Raising a lower bound a few operators at a time: 6 electrons in 5 orbitals of nitrosyl fluoride with its N–F bond stretched to 3.00 Å, with one electron removed

Nitrosyl fluoride (FNO, SMILES O=NF), with its N–F bond stretched from 1.49 to 3.00 Å. It lies in the xy plane. We keep 6 electrons in 5 localized RHF/cc-pVDZ orbitals, and freeze the other 18. Filled in the mean field: 1 = pz(F), 2 = p(F), 3 = σ(N–F). Empty: 4 = outer p(F), 5 = outer pz(F). Outer orbitals lie beyond the valence shells.

Let a_p and b_p remove an up and a down electron from orbital p, and E_pq = a_p†a_q + b_p†b_q. Then H = Σ h_pq E_pq + ½ Σ (pq|rs) (E_pq E_rs − δ_qr E_ps) is defined by these rounded integrals, with h_pq = h_qp and (pq|rs) = (qp|rs) = (rs|pq). Any others are set to zero. That can drop small repulsion integrals, apart from their mean field, which we add to h. With that and the rounding, this H is only a model of the active space. Energies are in millihartree.
h11 = −4140, h22 = −4141, h33 = −3629, h44 = −2176, h55 = −2176, h15 = 988, h24 = 989, h34 = −15
(11|11) = 879, (11|22) = 792, (11|33) = 678, (11|44) = 683, (11|55) = 745, (22|22) = 879, (22|33) = 678, (22|44) = 745, (22|55) = 683, (33|33) = 656, (33|44) = 589, (33|55) = 589, (44|44) = 674, (44|55) = 613, (55|55) = 675
(12|12) = 43, (13|13) = 35, (14|14) = 20, (15|15) = 183, (23|23) = 35, (24|24) = 183, (25|25) = 20, (34|34) = 16, (35|35) = 16, (45|45) = 31
(11|15) = −241, (11|24) = −215, (11|34) = 3, (22|15) = −215, (22|24) = −241, (22|34) = 3, (33|15) = −171, (33|24) = −171, (33|34) = 3, (44|15) = −172, (44|24) = −186, (44|34) = 3, (55|15) = −186, (55|24) = −172, (55|34) = 3
(12|14) = −13, (12|25) = −13, (12|45) = 31, (13|35) = −9, (14|25) = 20, (14|45) = −7, (15|24) = 144, (15|34) = −2, (23|34) = −9, (24|34) = −2, (25|45) = −7

Here we take one electron away, and keep the same orbitals and geometry.

E₀ is the lowest energy of this finite-basis H for 5 electrons with total spin 1/2. ⟨H⟩ is linear in the moments γ_pq = ⟨E_pq⟩ and Γ(pq|rs) = ⟨E_pq E_rs⟩ − δ_qr γ_ps, the spin-free one- and two-electron reduced density matrices (RDMs). As H is real, we can take the state to be real, with γ_pq = γ_qp and Γ(pq|rs) = Γ(rs|pq) = Γ(qp|sr). Minimizing ⟨H⟩ over all values of the moments that meet a chosen set of necessary conditions is a semidefinite program, and gives a lower bound (the variational 2-RDM method, or bootstrap).

Our operators are the excitations E_pq, the triplet excitations M_pq = √6 b_p†a_q, the singlet pairs S_pq = b_q a_p + b_p a_q, the triplet pairs T_pq = √6 a_q a_p, the hole pairs S† and T†, and c_p = √2 a_p and c†. The square roots only clear fractions. Averaging a state over all directions of its spin leaves γ and Γ unchanged, so we always do so, for trial states too. Then γ and Γ determine the averages of our operators' products. Normal ordering gives
⟨E_pq†E_rs⟩ = δ_pr γ_qs + Γ(qp|rs)
⟨M_pq†M_rs⟩ = 3δ_pr γ_qs − Γ(qp|rs) − 2Γ(qs|rp)
⟨S_pq†S_rs⟩ = Γ(pr|qs) + Γ(ps|qr)
⟨T_pq†T_rs⟩ = Γ(pr|qs) − Γ(ps|qr)
For holes, add 2δ_pq w_rs + 2δ_rs w_pq − δ_ps w_rq − δ_rq w_ps to each Γ(pq|rs), where w = δ − γ.

The N-representability conditions that we impose are:
- Sum rules, two for the number of electrons and one for the total spin: Σ γ_pp = 5, Σ_r Γ(pq|rr) = 4γ_pq and Σ Γ(pq|qp) = −4.
- Box bounds: 0 ≤ γ_pp ≤ 2, 0 ≤ Γ(pp|qq) ≤ 4, and any other γ is within ±1 and Γ within ±2.
- ⟨A†A⟩ ≥ 0 for each single operator A above.
- The square O†O has ⟨O†O⟩ ≥ 0 for every real combination O of the operators in a chosen basis, so that their moment matrix ⟨A†B⟩ is positive semidefinite. It has a block for each type of operator, and the constant 1 counts as type E. Complete blocks give the P (S, T), Q (S†, T†) and G (E, M) conditions.

This H is small enough to diagonalize, so we do that first. To make a trial state, we take the main kets of the exact lowest state, and optimize and round their amplitudes. This trial state, which we don't normalize, gives an upper bound. In its kets, pq creates the singlet pair a_p†b_q† + a_q†b_p†, pp creates a_p†b_p†, and a lone p creates a_p†.
ψ = 500|11 22 3⟩ − 34|11 24 3⟩ − 34|15 22 3⟩ − 22|11 44 3⟩ − 22|22 55 3⟩ − 12|15 24 3⟩ + 5|15 44 3⟩ + 5|24 55 3⟩ + 4|12 45 3⟩ + 3|11 23 4⟩ − 3|11 55 3⟩ + 3|13 22 5⟩ − 3|22 44 3⟩
Its energy is U ≈ −12787.481, and its correlation energy, counted from the determinant of its most occupied natural orbitals, is 34. The orbitals hold 1.98, 1.98, 1.00, 0.02 and 0.02 electrons. By the gap we mean U minus the lower bound, and by a gain or loss a rise or fall of the lower bound. We also solve with complete blocks beforehand, and use that bound and E₀ to judge our progress and decide when to stop.

We start with these operators in the basis:
Complete blocks: S, T
The bound is then −13022.4.

At each step we look for single operators or small groups that would rule out the current minimizer, and shortlist them, mainly by cheap estimates that use ψ. We try each candidate by solving again, and keep the one that raises the bound most per operator. Those that we show or work through are picked afterwards: the winner, and a sample that favours large gains and violations. Choices are made before rounding, and ties or very near ties are broken arbitrarily. Gains, losses and computed bounds follow from the rounded gaps, so a very small gain or loss shows as zero. Moments, matrix entries, weights and other diagnostics are each rounded from unrounded values, so they can disagree in the last digits, or show as zero when small. Numbers are computed in floating point unless they are called proved. Proved bounds are rounded outwards, and the windows between them come from the printed numbers, as do percentages. By the minimizer we mean the optimal moments, taken near their analytic centre if they aren't unique.

In tables, O combines the new operators, and perhaps some already in the basis, so that its square has a negative average at the minimizer.

Step 1, showing only what we keep:
step | gap | add | O | ⟨O†O⟩ | in ψ | gain
1 | 234.9 | M12, M21 | M12 − M21 | −12 | 0.1 | 50.5

The dual solution is a certificate: it writes ⟨H⟩ as the bound plus nonnegative terms, such as weighted squares. A term's slack is its value in ψ, so the slacks add up to the gap and show where the bound, or ψ, falls short. In a tight certificate, an operator's square can therefore have a large weight only if the operator nearly annihilates ψ. A certificate's split into squares isn't unique, so squares that we quote in different places can come from different splits.

Step 2. The gap is 184.4. We try 23 candidates, and show 4.
Slack in each block or other part of the certificate, leaving out any that rounds to zero: box bounds 1, single operators 3, M 1, S 107, T 72.
The off-diagonal moments that lower the minimizer's energy most, relative to ψ, are Γ(15|24) = −0.61 (−0.11 in ψ; coefficient 288 in ⟨H⟩, counting every term with this moment), Γ(11|15) = 0.01 (−0.13 in ψ; coefficient −482 in ⟨H⟩), Γ(22|24) = 0.00 (−0.13 in ψ; coefficient −482 in ⟨H⟩) and Γ(24|24) = −0.33 (−0.09 in ψ; coefficient 183 in ⟨H⟩).
Gains from some candidates: E15 and E42 → 17.9; M14 → 0.9; M31 → 0.8; T24† and T34† → 1.0.
A larger group can help where its members can't. So when progress is slow, we may also add many of a block's operators at once, and repeatedly drop those that the certificate needs least. Of the groups along the way that are small enough for one step (never over 14) and keep over 15% of the gain that the pruning starts with, we take the one that gains most per operator. Blocks that are hardly violated or lack fewer than four operators are left out. A dash means that the operators added gain too little to be worth pruning, or that pruning left no such group.
block | lowest eigenvalue if complete | missing operators | gain from all | group left by pruning | its gain | per operator
E | −2.0 | 26 | 159.5 | 1, E15, E24, E42, E51 | 88.3 | 17.7
M | −2.9 | 23 | 92.5 | M11, M14, M15, M22, M24, M25, M41, M42, M51, M52 | 60.5 | 6.1
S† | −2.2 | 15 | 58.4 | S11†, S12†, S14†, S15†, S22†, S24†, S25†, S33†, S44†, S45†, S55† | 56.4 | 5.1
T† | −1.0 | 10 | 1.7 | – | – | –
c† | −0.28 | 5 | 0.8 | – | – | –
We keep the constant, E15, E24, E42 and E51.

Steps 3 and 4, showing only what we keep:
step | gap | add | O | ⟨O†O⟩ | in ψ | gain
3 | 96.1 | E33 | E15 + E24 + 0.9 E33 − 0.8 | −0.42 | 0.079 | 23.9
4 | 72.2 | S22†, S33† | S22† + S33† | −2.4 | 0.01 | 8.8

If a square averages to −v at the minimizer, forcing it up to zero should raise the bound by about kv²/2, where k is its stiffness. A new operator often gains more than that, since it allows other squares too. One extra solve gives the stiffness of every square: 1/k = gᵀ(∇²Φ)⁻¹g, where g is the gradient of that average with respect to the independent moments, and Φ = −μ Σ log det is the interior-point solver's barrier, summed over the blocks and scalar inequalities, at the central path's point with μ = gap/200.

Step 5. The gap is 63.4. We try 31 candidates, and show 10.
Terms with most slack, taking at most one from each block: the square of S15 + S24 − 0.96 S55 − 0.82 S33 + … with weight 14 has 32; the square of T14 − 0.98 T25 + 0.24 T12 − 0.06 T45 with weight 66 has 10.
add | lowest eigenvector of the enlarged matrix | eigenvalue −v | eigenvector's square in ψ | k | kv²/2 | gain
E13, E31 | 0.8 E13 + 0.6 E31 | −0.51 | 0.31 | 77 | 10 | 10.7
M13, M31 | 0.6 M31 − 0.6 M21 − 0.5 M13 + 0.3 M12 | −3.5 | 1.0 | 0.11 | 0.7 | 10.7
M25 | 0.7 M25 + 0.6 M12 − 0.3 M21 | −0.56 | 0.026 | 44 | 6.9 | 3.6
M31 | 0.8 M21 − 0.6 M31 − 0.2 M12 | −2.2 | 1.1 | 0.23 | 0.6 | 0.5
M35 | 0.7 M35 − 0.6 M12 + 0.5 M21 | −0.42 | 0.038 | 9.3 | 0.8 | 0.6
M52 | 0.8 M12 − 0.6 M21 − 0.1 M52 | −0.11 | 0.076 | 190 | 1.1 | 1.2
S11† | 0.7 S11† + 0.7 S33† + 0.1 S22† | −1.7 | <0.01 | 22 | 32 | 16.0
S15† | 0.7 S22† − 0.7 S15† − 0.03 S33† | −0.33 | 0.018 | 110 | 6.0 | 2.6
S24† | 0.7 S22† − 0.6 S24† − 0.2 S33† | −0.34 | 0.025 | 51 | 2.9 | 2.7
T12†, T14† | 0.8 T12† + 0.6 T14† | −0.16 | 0.014 | 110 | 1.4 | 2.2
We keep S11†, which puts a singlet pair into pz(F). Since S11† puts an electron into the nearly full pz(F), it nearly annihilates ψ, and its square averages to only 0.0085 there. The new certificate has S11† in the square of S11† + 0.27 S22† + 0.22 S33†, with weight 34, and its cross terms with S11† supply 30 of the coefficient 35 of Γ(13|13) in ⟨H⟩.

Step 6. The gap is 47.4. We try 30 candidates, and show 8.
Slack by part: box bounds 0.3, single operators 1.9, E 7.3, S 24.0, S† 0.6, T 13.3.
Terms with most slack: the square of S15 + 0.99 S24 − 0.73 S55 − 0.71 S44 + … with weight 28 has 18; the square of T25 − T14 − 0.23 T12 + 0.13 T45 with weight 71 has 10.
The minimizer has Γ(11|23) = −2 (0.00 in ψ; coefficient 0 in ⟨H⟩), γ22 = 1.97, γ23 = −0.75, γ33 = 1, Γ(11|22) = 3.88, Γ(11|33) = 1.99, Γ(12|21) = −1.94, Γ(12|31) = 0.61 and Γ(13|31) = −1. For O = M12 − M13,
⟨O†O⟩ = [3γ22 − 2Γ(11|22) − Γ(12|21)] + [3γ33 − 2Γ(11|33) − Γ(13|31)] − 2[3γ23 − 2Γ(11|23) − Γ(12|31)] = 0.09 + 0.02 − 2.28 = −2.17, against 0.07 in ψ.
Adding M13 would give the enlarged matrix the lowest eigenvalue −1.1, whose eigenvector's square has stiffness 0.34, which suggests a gain of 0.2. It gains 0.2. The new minimizer satisfies this square mainly by moving Γ(12|31) from 0.61 to 1.71.
Other candidates:
add | eigenvector | −v | in ψ | k | kv²/2 | gain
E11 | 0.5 E24 − 0.5 E15 + 0.4 E11 − 0.4 E33 + … | −0.18 | 0.027 | 330 | 5.3 | 6.7
M25 | 0.7 M25 + 0.6 M12 − 0.3 M21 | −0.58 | 0.025 | 56 | 9.4 | 4.8
M31 | 0.8 M21 − 0.6 M31 + 0.06 M12 | −2.2 | 0.94 | 0.23 | 0.6 | 0.5
M35 | 0.7 M35 + 0.5 M21 − 0.5 M12 | −0.37 | 0.038 | 10 | 0.7 | 0.6
S15† | 0.7 S15† − 0.5 S22† − 0.5 S11† | −0.52 | 0.026 | 120 | 16 | 7.7
S24† | 0.7 S24† − 0.5 S11† − 0.5 S22† | −0.53 | 0.026 | 120 | 17 | 7.7
T12†, T14† | 0.7 T12† + 0.7 T14† | −0.27 | 0.018 | 140 | 5.1 | 8.3
We keep S15†, which puts a singlet pair into pz(F) and outer pz(F). Since S15† puts an electron into the nearly full pz(F), it nearly annihilates ψ, and its square averages to only 0.026 there. The new certificate has S15† in the square of S11† + 0.77 S22† + 0.34 S33† − 0.29 S15†, with weight 26, and its cross terms with S15† supply −23 of the coefficient −26 of Γ(12|52) in ⟨H⟩.

Step 7. The gap is 39.7. We try 25 candidates, and show 9.
The minimizer has Γ(12|14) = 0.18 (0.00 in ψ; coefficient −26 in ⟨H⟩), γ11 = 1.97, γ44 = 0.03, Γ(11|22) = 3.88, Γ(11|44) = 0.05, Γ(12|21) = −1.94 and Γ(14|41) = −0.03. For O = M14 + 0.9 M21,
⟨O†O⟩ = [3γ44 − 2Γ(11|44) − Γ(14|41)] + 0.81[3γ11 − 2Γ(11|22) − Γ(12|21)] − 5.4Γ(12|14) = 0.02 + 0.07 − 0.97 = −0.88, against 0.049 in ψ.
Adding M14 would give eigenvalue −0.50 and stiffness 59, so we expect 7.4. It gains 4.4.
Other candidates:
add | eigenvector | −v | in ψ | k | kv²/2 | gain
E21, E25 | 0.7 E25 − 0.7 E21 | −0.23 | 0.008 | 130 | 3.4 | 4.6
E22 | 0.7 E24 + 0.5 E33 − 0.4 E22 + 0.4 + … | −0.13 | 0.019 | 450 | 3.8 | 4.9
M22, M32 | 0.8 M22 − 0.5 M32 | −1.7 | 0.87 | 0.20 | 0.3 | 0.3
M25 | 0.8 M25 + 0.6 M21 + … | −0.16 | 0.032 | 76 | 1.0 | 1.3
M31 | 0.8 M21 − 0.6 M31 + 0.05 M12 | −2.1 | 0.94 | 0.21 | 0.5 | 0.4
S23† | 0.7 S23† − 0.7 S33† + 0.2 S22† + 0.06 S11† + … | −1.6 | 0.01 | 0.86 | 1.1 | 0.7
S24† | 0.7 S24† − 0.5 S22† − 0.5 S11† + 0.05 S15† + … | −0.50 | 0.027 | 130 | 16 | 8.6
T12†, T14† | 0.7 T12† + 0.7 T14† | −0.34 | 0.019 | 140 | 8.1 | 11.5
We keep S24†, which puts a singlet pair into p(F) and outer p(F).

Step 8. The gap is 31.1. We try 24 candidates, and show 9.
Slack by part: box bounds 0.3, single operators 1.2, E 5.8, S 11.2, S† 1.2, T 11.4.
Terms with most slack: the square of T14 − 0.98 T25 + 0.22 T12 + 0.07 T45 with weight 56 has 8; the square of E24 + 0.99 E15 + 0.18 E42 + 0.17 E51 + … with weight 334 has 5.
(a) The minimizer has Γ(12|25) = 0.41 (0.13 in ψ; coefficient −26 in ⟨H⟩), γ11 = 1.97, γ15 = −0.11, γ55 = 0.03, Γ(12|21) = −1.95 and Γ(25|52) = −0.03. For O = E21 − E25,
⟨O†O⟩ = [γ11 + Γ(12|21)] + [γ55 + Γ(25|52)] − 2[γ15 + Γ(12|25)] = 0.02 + 0.00 − 0.60 = −0.58, against 0.017 in ψ.
Adding E21 and E25 would give eigenvalue −0.28 and stiffness 280, so we expect 11. They gain 11.0, though neither helps alone.
(b) The minimizer has γ15 = −0.115, Γ(11|22) = 3.89, Γ(15|22) = −0.23 and Γ(22|55) = 0.04. For O = M25 + 0.9 M21,
⟨O†O⟩ = [3γ55 − 2Γ(22|55) − Γ(25|52)] + 0.81[3γ11 − 2Γ(11|22) − Γ(12|21)] + 1.8[3γ15 − Γ(12|25) − 2Γ(15|22)] = 0.04 + 0.06 − 0.53 = −0.43, against 0.061 in ψ.
Adding M25 would give eigenvalue −0.24 and stiffness 170, so we expect 4.9. It gains 6.0.
(c) The minimizer has Γ(12|25) = 0.41 (0.13 in ψ; coefficient −26 in ⟨H⟩). For A = T12† and B = T25†,
⟨A†A⟩ = 6 − 3γ11 − 3γ22 + Γ(11|22) − Γ(12|21) = 0.00
⟨A†B⟩ = 3γ15 + Γ(12|25) − Γ(15|22) = 0.30, ⟨B†B⟩ = 6 − 3γ22 − 3γ55 + Γ(22|55) − Γ(25|52) = 0.07
So O = A − 0.9B has ⟨O†O⟩ = −0.48, against 0.033 in ψ.
Adding T12† and T25† would give eigenvalue −0.26 and stiffness 170, so we expect 5.7. They gain 8.1.
Gains from other candidates: E23 → 0.7; M14 → 5.8; M22 and M32 → 0.3; M31 → 0.4; S23† → 0.8; S44† → 2.4.
We keep M25, which moves an electron from outer pz(F) to p(F) and flips its spin.

Step 9. The gap is 25.12. We try 27 candidates, and show 9.
Off the diagonal, the energy is lowered most by Γ(15|15) = −0.21 (−0.09 in ψ; coefficient 183 in ⟨H⟩), Γ(24|24) = −0.21 (−0.09 in ψ; coefficient 183 in ⟨H⟩) and γ15 = −0.134 (−0.126 in ψ; coefficient 1976 in ⟨H⟩).
The minimizer has γ23 = −0.73 (0.00 in ψ; coefficient 0 in ⟨H⟩). For A = E24, B = E33, C = E32 and D = E42,
⟨A†A⟩ = γ44 + Γ(24|42) = 0.048
⟨A†B⟩ = Γ(24|33) = −0.137, ⟨B†B⟩ = γ33 + Γ(33|33) = 1.07
⟨A†C⟩ = Γ(23|24) = 0.002, ⟨B†C⟩ = γ23 + Γ(23|33) = −0.726, ⟨C†C⟩ = γ22 + Γ(23|32) = 0.93
⟨A†D⟩ = Γ(24|24) = −0.206, ⟨B†D⟩ = Γ(24|33) = −0.14, ⟨C†D⟩ = Γ(23|42) = 0.06, ⟨D†D⟩ = γ22 + Γ(24|42) = 1.97
So O = A + 0.3B + 0.2C + 0.1D has ⟨O†O⟩ = −0.015, against 0.079 in ψ.
Adding E32 would give eigenvalue −0.016 and stiffness 160, so we expect 0.02. It gains 0.20.
Other candidates:
add | eigenvector | −v | in ψ | k | kv²/2 | gain
E21, E25 | 0.8 E25 − 0.6 E21 | −0.12 | 0.007 | 980 | 7.1 | 4.98
E22 | 0.7 E15 + 0.4 E22 − 0.3 E33 − 0.3 E24 + … | −0.018 | 0.014 | 3300 | 0.53 | 1.64
E22, E23 | 0.8 E23 − 0.5 E33 + 0.4 E22 + 0.1 + … | −1.0 | 0.23 | 1.8 | 0.90 | 2.18
E34 | 0.7 E24 − 0.7 E34 + 0.2 E15 + 0.1 E33 + … | −0.019 | 0.016 | 2300 | 0.42 | 0.64
M14 | 0.7 M14 + 0.6 M12 − 0.2 M25 − 0.1 M21 | −0.20 | 0.031 | 130 | 2.6 | 3.66
M31 | 0.8 M21 − 0.6 M31 + 0.2 M12 + … | −2.1 | 0.95 | 0.12 | 0.26 | 0.25
S23† | 0.7 S23† − 0.6 S33† + 0.2 S11† + 0.2 S22† + … | −1.6 | 0.01 | 0.73 | 0.93 | 0.62
S55† | 0.8 S11† − 0.6 S15† + 0.2 S22† + 0.1 S55† + … | −0.070 | 0.016 | 2700 | 6.6 | 4.93
We keep S55†, which puts a singlet pair into outer pz(F).

Step 10. The gap is 20.19. We try 26 candidates, and show 11.
Slack by part: box bounds 0.2, single operators 2.0, E 2.3, M 1.6, S 8.0, S† 1.5, T 4.6.
Terms with most slack: the square of S44 + 0.51 S55 + 0.12 S22 + 0.08 S11 + … with weight 88 has 2.6; the square of E24 + 0.96 E15 + 0.15 E42 + 0.23 + … with weight 427 has 2.0; the square of M25 + 0.48 M21 − 0.08 M12 with weight 61 has 1.6.
(a) The minimizer has Γ(12|41) = 0.34 (0.13 in ψ; coefficient −26 in ⟨H⟩), γ22 = 1.95, γ24 = −0.126, γ44 = 0.027, Γ(11|22) = 3.86, Γ(11|24) = −0.255, Γ(11|44) = 0.04, Γ(12|21) = −1.93 and Γ(14|41) = −0.03. For O = M14 + 0.9 M12,
⟨O†O⟩ = [3γ44 − 2Γ(11|44) − Γ(14|41)] + 0.81[3γ22 − 2Γ(11|22) − Γ(12|21)] + 1.8[3γ24 − 2Γ(11|24) − Γ(12|41)] = 0.03 + 0.05 − 0.37 = −0.29, against 0.061 in ψ.
Adding M14 would give eigenvalue −0.17 and stiffness 120, so we expect 1.7. It gains 2.59.
(b) The minimizer has Γ(22|22) = 1.911 (1.97 in ψ), Γ(24|24) = −0.19 (−0.09 in ψ; coefficient 183 in ⟨H⟩), γ22 = 1.954 and Γ(44|44) = 0.02. For O = S22† + 0.1 S44†,
⟨O†O⟩ = [4 − 4γ22 + 2Γ(22|22)] + 0.01[4 − 4γ44 + 2Γ(44|44)] + 0.4Γ(24|24) = 0.006 + 0.039 − 0.076 = −0.031, against 0.012 in ψ.
Adding S44† would give eigenvalue −0.055 and stiffness 2600, so we expect 3.9. It gains 3.12.
(c) The minimizer has γ23 = −0.73 (0.00 in ψ; coefficient 0 in ⟨H⟩), γ33 = 1.02 and Γ(23|32) = −1.02. For O = E23 + 0.5,
⟨O†O⟩ = [γ33 + Γ(23|32)] + 0.25 + γ23 = 0.00 + 0.25 − 0.73 = −0.48, against 0.26 in ψ.
Adding E23 would give eigenvalue −0.61 and stiffness 3.5, so we expect 0.65. It gains 0.46.
Gains from other candidates: E22 → 0.31; E22 and E23 → 0.83; E32 → 0.18; M22 and M32 → 0.23; M31 → 0.27; M45 → 1.04; M53 → 0.02; S23† → 0.57.
We keep S44†, which puts a singlet pair into outer p(F). To see why S22† and S44† go together, note that S22†|11 44 3⟩ = S44†|11 22 3⟩. These kets have amplitudes −22 and 500 in ψ, so they cancel in S22† + 0.044 S44†. Its square averages to 0.00052 in ψ, against 0.0085 for S22† alone. The new certificate has S44† in the square of S22† + 0.4 S11† − 0.3 S15† + 0.1 S44† + …, with weight 64, and its cross terms with S44† supply 10 of the coefficient 20 of Γ(14|14) in ⟨H⟩.

Step 11. The gap is 17.07. We try 25 candidates, and show 10.
(a) The minimizer has Γ(12|41) = 0.34 (0.13 in ψ; coefficient −26 in ⟨H⟩), γ22 = 1.96, γ24 = −0.127, γ44 = 0.02, Γ(11|22) = 3.88, Γ(11|24) = −0.244, Γ(11|44) = 0.04, Γ(12|21) = −1.94 and Γ(14|41) = −0.02. For O = M14 + 0.9 M12,
⟨O†O⟩ = [3γ44 − 2Γ(11|44) − Γ(14|41)] + 0.81[3γ22 − 2Γ(11|22) − Γ(12|21)] + 1.8[3γ24 − 2Γ(11|24) − Γ(12|41)] = 0.00 + 0.05 − 0.42 = −0.37, against 0.061 in ψ.
Adding M14 would give eigenvalue −0.20 and stiffness 120, so we expect 2.4. It gains 2.92.
(b) The minimizer has γ23 = −0.73 (0.00 in ψ; coefficient 0 in ⟨H⟩), γ33 = 1.02, Γ(22|33) = 1.99, Γ(23|32) = −1.01, Γ(23|33) = 0.01 and Γ(33|33) = 0.04. For O = S23† − S33†,
⟨O†O⟩ = [2 − γ22 − γ33 + Γ(22|33) + Γ(23|32)] + [4 − 4γ33 + 2Γ(33|33)] − 2[2Γ(23|33) − 2γ23] = 0.00 + 0.00 − 2.96 = −2.96, against 0.01 in ψ.
Adding S23† would give eigenvalue −1.6 and stiffness 0.68, so we expect 0.87. It gains 0.54.
(c) The minimizer has Γ(12|41) = 0.34 (0.13 in ψ; coefficient −26 in ⟨H⟩). For A = T12† and B = T14†,
⟨A†A⟩ = 6 − 3γ11 − 3γ22 + Γ(11|22) − Γ(12|21) = 0
⟨A†B⟩ = −3γ24 + Γ(11|24) − Γ(12|41) = −0.21, ⟨B†B⟩ = 6 − 3γ11 − 3γ44 + Γ(11|44) − Γ(14|41) = 0.06
So O = A + 0.9B has ⟨O†O⟩ = −0.33, against 0.033 in ψ.
Adding T12† and T14† would give eigenvalue −0.18 and stiffness 130, so we expect 2.1. They gain 2.99.
Gains from other candidates: E23 → 0.42; E34 → 0.54; M13 → 0.08; M31 → 0.29; S34† → 0.39; T12† and T25† → 1.60; c2† and c3† → 0.22.
We keep M14, which moves an electron from outer p(F) to pz(F) and flips its spin.

Step 12. The gap is 14.15. We try 23 candidates.
Terms with most slack: the square of S45 − 0.14 S35 + 0.1 S12 + … with weight 178 has 1.4; the square of T35 − 0.42 T45 − 0.1 T13 + 0.06 T14 + … with weight 58 has 1.1.
Off the diagonal, the energy is lowered most by Γ(24|24) = −0.15 (−0.09 in ψ; coefficient 183 in ⟨H⟩), Γ(15|15) = −0.15 (−0.09 in ψ; coefficient 183 in ⟨H⟩) and γ24 = −0.131 (−0.126 in ψ; coefficient 1978 in ⟨H⟩).
As a check, we then solve for each operator not yet in block E, with these gains: E11 → 0.02; E12 → 0.00; E13 → 0.00; E14 → 0.00; E21 → 0.00; E22 → 0.03; E23 → 0.65; E25 → 0.00; E31 → 0.00; E32 → 0.38; E34 → 0.72; E35 → 0.00; E41 → 0.00; E43 → 0.16; E44 → 0.10; E45 → 0.00; E52 → 0.00; E53 → 0.00; E54 → 0.00; E55 → 0.09.
And for each not yet in block M: M11 → 0.00; M13 → 0.23; M15 → 0.00; M22 → 0.00; M23 → 0.00; M24 → 0.00; M31 → 0.33; M32 → 0.00; M33 → 0.00; M34 → 0.00; M35 → 0.22; M41 → 1.01; M42 → 0.00; M43 → 0.00; M44 → 0.00; M45 → 0.99; M51 → 0.00; M52 → 0.98; M53 → 0.38; M54 → 0.97; M55 → 0.00.
The best of these is also the best of our candidates. We keep M41, which moves an electron from pz(F) to outer p(F) and flips its spin. Note that M25|15 24 3⟩ = −M41|11 22 3⟩ and M25|12 45 3⟩ = M41|11 22 3⟩. In ψ, |15 24 3⟩, |12 45 3⟩ and |11 22 3⟩ have amplitudes −12, 4 and 500, so they cancel in M25 − 0.032 M41. Its square averages to 0.00091 in ψ, against 0.0074 for M25 alone. The new certificate has M41 in the square of M25 + 0.4 M21 − 0.07 M14 − 0.07 M41 + …, with weight 43.

Step 13. The gap is 13.14. We try 22 candidates, and show 11.
(a) The minimizer has γ23 = −0.74 (0.00 in ψ; coefficient 0 in ⟨H⟩), γ33 = 1.00 and Γ(23|32) = −1.00. For O = E23 + 0.5,
⟨O†O⟩ = [γ33 + Γ(23|32)] + 0.25 + γ23 = 0.00 + 0.25 − 0.74 = −0.49, against 0.26 in ψ.
Adding E23 would give eigenvalue −0.63 and stiffness 2.7, so we expect 0.54. It gains 0.63.
(b) The minimizer has γ22 = 1.98, Γ(22|33) = 1.98, Γ(23|33) = 0.01 and Γ(33|33) = 0.01. For O = S23† − S33†,
⟨O†O⟩ = [2 − γ22 − γ33 + Γ(22|33) + Γ(23|32)] + [4 − 4γ33 + 2Γ(33|33)] − 2[2Γ(23|33) − 2γ23] = 0.00 + 0.02 − 3.00 = −2.98, against 0.01 in ψ.
Adding S23† would give eigenvalue −1.6 and stiffness 0.71, so we expect 0.91. It gains 0.51.
(c) The minimizer has Γ(11|23) = −2 (0.00 in ψ; coefficient 0 in ⟨H⟩), γ11 = 1.98, Γ(11|22) = 3.91, Γ(11|33) = 1.98, Γ(12|21) = −1.96, Γ(12|31) = 0.65 and Γ(13|31) = −1.00. For O = M21 − 0.7 M31,
⟨O†O⟩ = [3γ11 − 2Γ(11|22) − Γ(12|21)] + 0.49[3γ11 − 2Γ(11|33) − Γ(13|31)] + 1.4[2Γ(11|23) + Γ(12|31)] = 0.08 + 1.46 − 4.69 = −3.15, against 1.5 in ψ.
Adding M31 would give eigenvalue −2.2 and stiffness 0.13, so we expect 0.31. It gains 0.31.
Gains from other candidates: E22 and E23 → 0.75; E34 → 0.66; M13 → 0.20; M52 → 0.73; M53 → 0.35; M54 → 0.65; S34† → 0.34; T23† and T24† → 0.18.
We keep M52, which moves an electron from p(F) to outer pz(F) and flips its spin. Note that M14|15 24 3⟩ = −M52|11 22 3⟩ and M14|12 45 3⟩ = M52|11 22 3⟩. In ψ, |15 24 3⟩, |12 45 3⟩ and |11 22 3⟩ have amplitudes −12, 4 and 500, so they cancel in M14 − 0.032 M52. Its square averages to 0.00091 in ψ, against 0.0074 for M14 alone. The new certificate has M52 in the square of M14 + 0.48 M12 + 0.12 M21 − 0.07 M52 + …, with weight 28.

Step 14. The gap is 12.41. We try 22 candidates, and show 9.
Slack by part: box bounds 0.1, single operators 1.7, E 0.9, M 0.1, S 5.2, S† 0.8, T 3.6.
(a) The minimizer has γ23 = −0.74 (0.00 in ψ; coefficient 0 in ⟨H⟩), γ22 = 1.98, γ33 = 1.00, Γ(22|33) = 1.98, Γ(23|32) = −1.00, Γ(23|33) = 0.00 and Γ(33|33) = 0.01. For O = S23† − S33†,
⟨O†O⟩ = [2 − γ22 − γ33 + Γ(22|33) + Γ(23|32)] + [4 − 4γ33 + 2Γ(33|33)] − 2[2Γ(23|33) − 2γ23] = 0.00 + 0.02 − 2.96 = −2.94, against 0.01 in ψ.
Adding S23† would give eigenvalue −1.6 and stiffness 0.73, so we expect 0.93. It gains 0.49.
(b) For O = E23 + 0.5,
⟨O†O⟩ = [γ33 + Γ(23|32)] + 0.25 + γ23 = 0.00 + 0.25 − 0.74 = −0.49, against 0.26 in ψ.
Adding E23 would give eigenvalue −0.63 and stiffness 2.7, so we expect 0.54. It gains 0.66.
(c) The minimizer has γ34 = 0.083 (0.00 in ψ; coefficient −30 in ⟨H⟩), Γ(24|34) = 0.08 (0.00 in ψ; coefficient −4 in ⟨H⟩), Γ(24|24) = −0.16 (−0.09 in ψ; coefficient 183 in ⟨H⟩), γ24 = −0.130, γ44 = 0.021, Γ(24|42) = 0.015, Γ(24|43) = 0.003 and Γ(34|43) = −0.014. For O = E34 − 0.8 E24 − 0.1 E42 − 0.2,
⟨O†O⟩ = [γ44 + Γ(34|43)] + 0.64[γ44 + Γ(24|42)] + 0.01[γ22 + Γ(24|42)] + 0.04 − 1.6Γ(24|43) − 0.2Γ(24|34) − 0.4γ34 + 0.16Γ(24|24) + 0.36γ24 = 0.090 (diagonal) − 0.126 (cross terms) = −0.036, against 0.027 in ψ.
Adding E34 would give eigenvalue −0.026 and stiffness 1800, so we expect 0.61. It gains 0.68.
Gains from other candidates: E32 → 0.38; M22, M32 and M33 → 0.31; M31 → 0.31; M53 → 0.17; S34† → 0.35; T23† and T24† → 0.20.
We keep E34, which moves an electron from outer p(F) to σ(N–F).

Step 15. The gap is 11.73. We try 37 candidates, and show 7.
Gains from some candidates: E11 → 0.11; E12, E21 and E31 → 0.01; E23 → 0.15; M13 → 0.11; S23† → 0.13; T13† and T25† → 0.06; T23† and T24† → 0.03.
We again try pruning whole blocks.
block | lowest eigenvalue if complete | missing operators | gain from all | group left by pruning | its gain | per operator
E | −2.0 | 19 | 4.02 | E13, E23, E43, E53 | 2.41 | 0.60
M | −2.7 | 19 | 8.52 | M15, M24, M33, M42, M51 | 7.00 | 1.40
S† | −1.6 | 8 | 5.73 | S12†, S13†, S23†, S34†, S35†, S45† | 5.44 | 0.91
T† | −1.2 | 10 | 0.25 | – | – | –
c† | −0.17 | 5 | 0.02 | – | – | –
We keep M15, M24, M33, M42 and M51.

With 25 operators added, the bound is −12792.21 and the gap is 4.73. We stop here to keep the program small.

To judge what completing one block would gain, we can add up kv²/2 over the negative eigenvectors that it would have at the last minimizer:
block | lowest eigenvalue | Σ kv²/2 | gain
E | −1.5 | 0.59 | 2.40
M | −2.1 | 0.23 | 1.52
S† | −1.5 | 0.41 | 0.73
T† | −1.5 | 0.35 | 0.46
Completing every block, which gives all of P, Q and G, would leave a gap of 1.303. Adding the T1 and T2 conditions as well, ⟨O†O + OO†⟩ ≥ 0 for every cubic O, would leave 0.209.

The sum-of-squares certificate for the conditions that we chose, rounded to rational numbers and verified in exact arithmetic, proves E₀ ≥ −12792.21. These are some of its main squares:
weight | operator | slack
584 | E15 + 0.58 E24 + 0.1 E42 + 0.19 + … | 0.41
372 | E24 + 0.07 E51 + 0.06 E42 + 0.12 + … | 0.22
148 | T25 + 0.94 T14 + 0.09 T45 + … | 0.27
144 | M15 + 0.33 M24 − 0.05 M51 + 0.03 M33 + … | 0.36
117 | M24 − 0.05 M42 + … | 0.19
32 | S15† − 0.83 S11† + 0.65 S24† − 0.43 S22† + … | 0.31
Note that E15|15 22 3⟩ = 2 |11 22 3⟩ and E15|13 22 5⟩ = −|11 22 3⟩. In ψ, |15 22 3⟩, |13 22 5⟩ and |11 22 3⟩ have amplitudes −34, 3 and 500, so they cancel in E15 + 0.14. Its square averages to 0.015 in ψ, against 0.030 for E15 alone.

With the trial state, we have proved −12792.21 ≤ E₀ ≤ −12787.48, a window of 4.73, or 14% of ψ's correlation energy. Our earlier diagonalization gave E₀ ≈ −12787.57, so the lower bound is off by 4.64 and the upper by 0.09.